Density-matrix bounds for performic acid (HOOCHO) as it twists about C–O2, (6e, 6o)

The model geometry is planar Cs, with these bond lengths in Å: O1–O2 1.40; C–O2 1.32; C–O3 1.20; O1–H1 0.99; C–H2 1.10. Angles: O1–O2–C 113°, O3–C–O2 125°, H2–C–O2 108°, H1–O1–O2 103°. Dihedrals: O1–O2–C–O3 0°, H1–O1–O2–C 0°. From there the two halves turn rigidly about C–O2, until the dihedral O1–O2–C–O3 is θ = 0°, 30°, 60°, 90°, 120°, 150° and 180°. At each point H is the Coulomb Hamiltonian of 6 electrons in the 6 natural orbitals of a singlet CASSCF/cc-pVDZ solution, with 13 inner orbitals kept full. This finite model is defined by its integrals in double precision, and its lower bounds say nothing about the continuum.

Orbitals at 0° (main atomic weights):
1: σ(C–O2); O2 2p 53%, C 2s 20%
2: σ(C–H2); C 2p 40%, H2 1s 38%
3: π(C–O3); O3 2p 69%, C 2p 28%
4: π*(C–O); C 2p 60%, O3 2p 29%
5: σ*(C–H2); H2 1s 42%, C 2s 33%
6: σ*(C–O2, C–H2); C 2p 46%, O2 2p 16%, H2 1s 12%, non-valence 11%

E(θ) is H's lowest singlet eigenvalue, in millihartree (mEh) from −263.534 hartree. The correlation energy will mean its depth below the restricted Hartree–Fock solution of H that is reached from Φ, the closed-shell determinant of these orbitals with most weight in that state. How do the lower bounds hold up along this path, and do MP2 or coupled cluster fall below them?

Energy bounds are rounded outwards (lower ones down, upper ones up), and MP2, CCSD and CCSD(T) energies towards E. The bounds' gaps, and the percentages that follow, come from the printed numbers.

⟨H⟩ is linear in the one- and two-electron density matrices (the moments), so its minimum under conditions that every state obeys is a lower bound, here certified in interval arithmetic. The minimizing moments are called the optimum. With annihilators a, occupations n = a†a and their total N, ⟨B†B⟩ ≥ 0 for any linear combination B of monomials aa (D), a†a† (Q) or a†a (G). For aaa (T1) or a†aa (T2), the three-electron terms cancel in ⟨B†B + BB†⟩ ≥ 0. The moments are spin-invariant, and obey the sum rules ⟨X(N − 6)⟩ = ⟨XS_z⟩ = 0 for X = 1 or a†a.

Full CI gives the trial state Ψ, which is numerically exact, so the gaps below are the lower bounds' own slack.
θ | natural occupations | weight of Φ | correlation energy | E ≤
0° | 1.99 1.98 1.95 0.06 0.02 0.01 | 0.96 | 66.2 | −66.507
30° | 1.98 1.98 1.94 0.06 0.02 0.01 | 0.95 | 68.1 | −57.957
60° | 1.98 1.98 1.93 0.07 0.02 0.01 | 0.95 | 72.4 | −42.191
90° | 1.98 1.98 1.92 0.08 0.02 0.01 | 0.94 | 75.0 | −34.264
120° | 1.98 1.98 1.92 0.08 0.02 0.01 | 0.95 | 73.6 | −37.775
150° | 1.99 1.98 1.93 0.07 0.02 0.01 | 0.95 | 70.4 | −43.810
180° | 1.99 1.98 1.94 0.06 0.02 0.01 | 0.95 | 68.8 | −45.339

Lower bounds, with each gap as a share of the correlation energy:
θ | DQ | DQG | DQG+T1 | DQG+T1+T2
0° | −139.3 (110%) | −69.82 (5.0%) | −66.795 (0.44%) | −66.528 (0.032%)
30° | −133.7 (111%) | −61.56 (5.3%) | −58.288 (0.49%) | −57.980 (0.034%)
60° | −122.8 (111%) | −46.36 (5.8%) | −42.591 (0.55%) | −42.221 (0.041%)
90° | −117.2 (111%) | −38.70 (5.9%) | −34.693 (0.57%) | −34.298 (0.045%)
120° | −118.7 (110%) | −41.99 (5.7%) | −38.179 (0.55%) | −37.805 (0.041%)
150° | −121.1 (110%) | −47.64 (5.4%) | −44.177 (0.52%) | −43.836 (0.037%)
180° | −121.0 (110%) | −49.00 (5.3%) | −45.690 (0.51%) | −45.363 (0.035%)
mean seconds | 0.1 | 0.2 | 0.4 | 2.3

Next is the DQG optimum, uncertified. An eigenvalue is the least value of a condition's mean square over B with coefficients of norm 1 (– if above −10⁻⁵).
θ | DQG gap | largest difference from Ψ's occupations | T1 eigenvalue | T2 eigenvalue | gap closed by T1
0° | 3.313 | 0.0028 | −0.0030 | −0.0048 | 91%
30° | 3.603 | 0.0030 | −0.0032 | −0.0052 | 91%
60° | 4.169 | 0.0036 | −0.0036 | −0.0057 | 90%
90° | 4.436 | 0.0038 | −0.0037 | −0.0059 | 90%
120° | 4.215 | 0.0035 | −0.0036 | −0.0058 | 90%
150° | 3.83 | 0.0031 | −0.0033 | −0.0054 | 90%
180° | 3.661 | 0.0030 | −0.0031 | −0.0050 | 90%

At 0°, Ψ has the leading weights |222000⟩ 0.956, |220200⟩ 0.026, |202020⟩ 0.0044 (digits are occupations of that point's natural orbitals, in order). The DQG optimum violates T2, for example on orbitals 1 [σ(C–O2)], 3 [π(C–O3)], 4 [π*(C–O)] and 5 [σ*(C–H2)]. Take B₁ = a†₁↓a₃↓a₃↑ and B₂ = a†₅↑a₄↑a₃↑ (braces are anticommutators).
rounded mean of | Ψ | DQG
{B₁†, B₁} = (1−n₁↓)n₃↑n₃↓ + n₁↓(1−n₃↑)(1−n₃↓) = n₁↓ − n₁↓n₃↑ − n₁↓n₃↓ + n₃↑n₃↓ | 0.0337 | 0.0325
{B₂†, B₂} = n₃↑n₄↑(1−n₅↑) + (1−n₃↑)(1−n₄↑)n₅↑ | 0.0007 | −0.0003
{B₁†, B₂} = [n₃↑ + (1−n₃↑)]a†₃↓a†₅↑a₄↑a₁↓ = a†₃↓a†₅↑a₄↑a₁↓ | −0.0023 | −0.0055
The last column's −0.0003 for B₂ is already impossible, and the cross term makes it worse. For B = B₁ + 4B₂, ⟨B†B + BB†⟩ = 0.0325 − 16×0.0003 − 8×0.0055 = −0.0163, against 0.0265 in Ψ. Alone, this 2×2 block gives E ≥ −69.64, closing 5.4% of the gap.

That optimum also violates T1, for example on orbitals 2 [σ(C–H2)], 3 [π(C–O3)], 4 [π*(C–O)] and 5 [σ*(C–H2)]. Take B₁ = a₅↑a₃↓a₃↑, B₂ = a₄↑a₃↓a₂↑ and B₃ = a₄↑a₃↑a₂↓.
rounded mean of | Ψ | DQG
{B₁†, B₁} = n₃↑n₃↓n₅↑ + (1−n₃↑)(1−n₃↓)(1−n₅↑) = 1 − n₃↑ − n₃↓ − n₅↑ + n₃↑n₃↓ + n₃↑n₅↑ + n₃↓n₅↑ | 0.0355 | 0.0336
{B₂†, B₂} = n₂↑n₃↓n₄↑ + (1−n₂↑)(1−n₃↓)(1−n₄↑) | 0.0006 | 0.0002
{B₃†, B₃} = n₂↓n₃↑n₄↑ + (1−n₂↓)(1−n₃↑)(1−n₄↑) | 0.0005 | 0.0001
{B₁†, B₂} = [n₃↓ + (1−n₃↓)]a†₃↑a†₅↑a₄↑a₂↑ = a†₃↑a†₅↑a₄↑a₂↑ | −0.0032 | −0.0046
{B₁†, B₃} = −[n₃↑ + (1−n₃↑)]a†₃↓a†₅↑a₄↑a₂↓ = −a†₃↓a†₅↑a₄↑a₂↓ | 0.0026 | 0.0044
{B₂†, B₃} = [n₄↑ + (1−n₄↑)]a†₂↑a†₃↓a₃↑a₂↓ = a†₂↑a†₃↓a₃↑a₂↓ | −0.0003 | 0.0006
For B = B₁ + 3B₂ − 3B₃, the last column gives ⟨B†B + BB†⟩ = 0.0336 + 9×0.0002 + 9×0.0001 − 6×0.0046 − 6×0.0044 − 18×0.0006 = −0.0285, against 0.0160 in Ψ. Alone, this 3×3 block gives E ≥ −69.65, closing 5.1% of the gap.

At 90°, where the DQG gap is largest in mEh, Ψ has the leading weights |222000⟩ 0.943, |220200⟩ 0.038, |202020⟩ 0.0044. The DQG optimum violates T2, for example on orbitals 1 [σ(C–O2)], 3 [π(C–O3)], 4 [π*(C–O3)] and 5 [σ*(C–O2, C–H2)]. Take B₁ = a†₁↓a₃↓a₃↑ and B₂ = a†₅↑a₄↑a₃↑.
rounded mean of | Ψ | DQG
{B₁†, B₁} = (1−n₁↓)n₃↑n₃↓ + n₁↓(1−n₃↑)(1−n₃↓) = n₁↓ − n₁↓n₃↑ − n₁↓n₃↓ + n₃↑n₃↓ | 0.0453 | 0.0453
{B₂†, B₂} = n₃↑n₄↑(1−n₅↑) + (1−n₃↑)(1−n₄↑)n₅↑ | 0.0012 | 0.0001
{B₁†, B₂} = [n₃↑ + (1−n₃↑)]a†₃↓a†₅↑a₄↑a₁↓ = a†₃↓a†₅↑a₄↑a₁↓ | 0.0038 | 0.0075
In the last column the cross term's size exceeds the Cauchy–Schwarz limit √(0.0453×0.0001) = 0.0021. For B = B₁ − 4B₂, ⟨B†B + BB†⟩ = 0.0453 + 16×0.0001 − 8×0.0075 = −0.0131, against 0.0341 in Ψ. Alone, this 2×2 block gives E ≥ −38.56, closing 3.2% of the gap.

That optimum also violates T1, for example on orbitals 1 [σ(C–O2)], 3 [π(C–O3)] and 4 [π*(C–O3)]. For B = a₄↑a₃↑a₁↑, {B†, B} = n₁↑n₃↑n₄↑ + (1−n₁↑)(1−n₃↑)(1−n₄↑) = 1 − n₁↑ − n₃↑ − n₄↑ + n₁↑n₃↑ + n₁↑n₄↑ + n₃↑n₄↑ has the mean 0.0004 in Ψ, but −0.0008 in that optimum. Alone, this inequality gives E ≥ −38.60, closing 2.3% of the gap.

At 180°, Ψ has the leading weights |222000⟩ 0.952, |220200⟩ 0.030, |202020⟩ 0.0046. The DQG optimum violates T2, for example on orbitals 1 [σ(C–O2)], 3 [π(C–O3)], 4 [π*(C–O3)] and 5 [σ*(C–O2, C–H2)]. Take B₁ = a†₁↓a₃↓a₃↑ and B₂ = a†₅↑a₄↑a₃↑.
rounded mean of | Ψ | DQG
{B₁†, B₁} = (1−n₁↓)n₃↑n₃↓ + n₁↓(1−n₃↑)(1−n₃↓) = n₁↓ − n₁↓n₃↑ − n₁↓n₃↓ + n₃↑n₃↓ | 0.0374 | 0.0366
{B₂†, B₂} = n₃↑n₄↑(1−n₅↑) + (1−n₃↑)(1−n₄↑)n₅↑ | 0.0007 | −0.0003
{B₁†, B₂} = [n₃↑ + (1−n₃↑)]a†₃↓a†₅↑a₄↑a₁↓ = a†₃↓a†₅↑a₄↑a₁↓ | −0.0026 | −0.0059
The last column's −0.0003 for B₂ is already impossible, and the cross term makes it worse. For B = B₁ + 4B₂, ⟨B†B + BB†⟩ = 0.0366 − 16×0.0003 − 8×0.0059 = −0.0154, against 0.0278 in Ψ. Alone, this 2×2 block, the better of two tried, gives E ≥ −48.76, closing 6.6% of the gap.

MP2, CCSD (iterated from the CISD amplitudes) and CCSD(T) are floating-point values for the same H, on the restricted Hartree–Fock solution that Φ relaxes to.
θ | HOMO–LUMO gap (hartree) | MP2 | CCSD | CCSD(T)
0° | 0.86 | −44.1 | −66.399 | −66.484
30° | 0.84 | −34.6 | −57.839 | −57.931
60° | 0.80 | −16.7 | −42.060 | −42.164
90° | 0.78 | −7.5 | −34.131 | −34.238
120° | 0.79 | −11.7 | −37.645 | −37.748
150° | 0.82 | −19.3 | −43.683 | −43.783
180° | 0.83 | −21.6 | −45.212 | −45.312
All the values shown lie above the upper bounds, and so above E.

One point's lower bound and another's upper bound enclose E(90°) − E(0°), which the trial energies put at 32.243.
conditions | at least | at most | width over that
DQG | −38.70 − (−66.507) = 27.807 | −34.264 − (−69.82) = 35.556 | 24%
DQG+T1 | −34.693 − (−66.507) = 31.814 | −34.264 − (−66.795) = 32.531 | 2.2%
DQG+T1+T2 | −34.298 − (−66.507) = 32.209 | −34.264 − (−66.528) = 32.264 | 0.17%
DQG proves that 0° is the lowest of these points in this orbital space, whereas DQ cannot rule out 30°, 60°, 90°, 120°, 150° or 180°.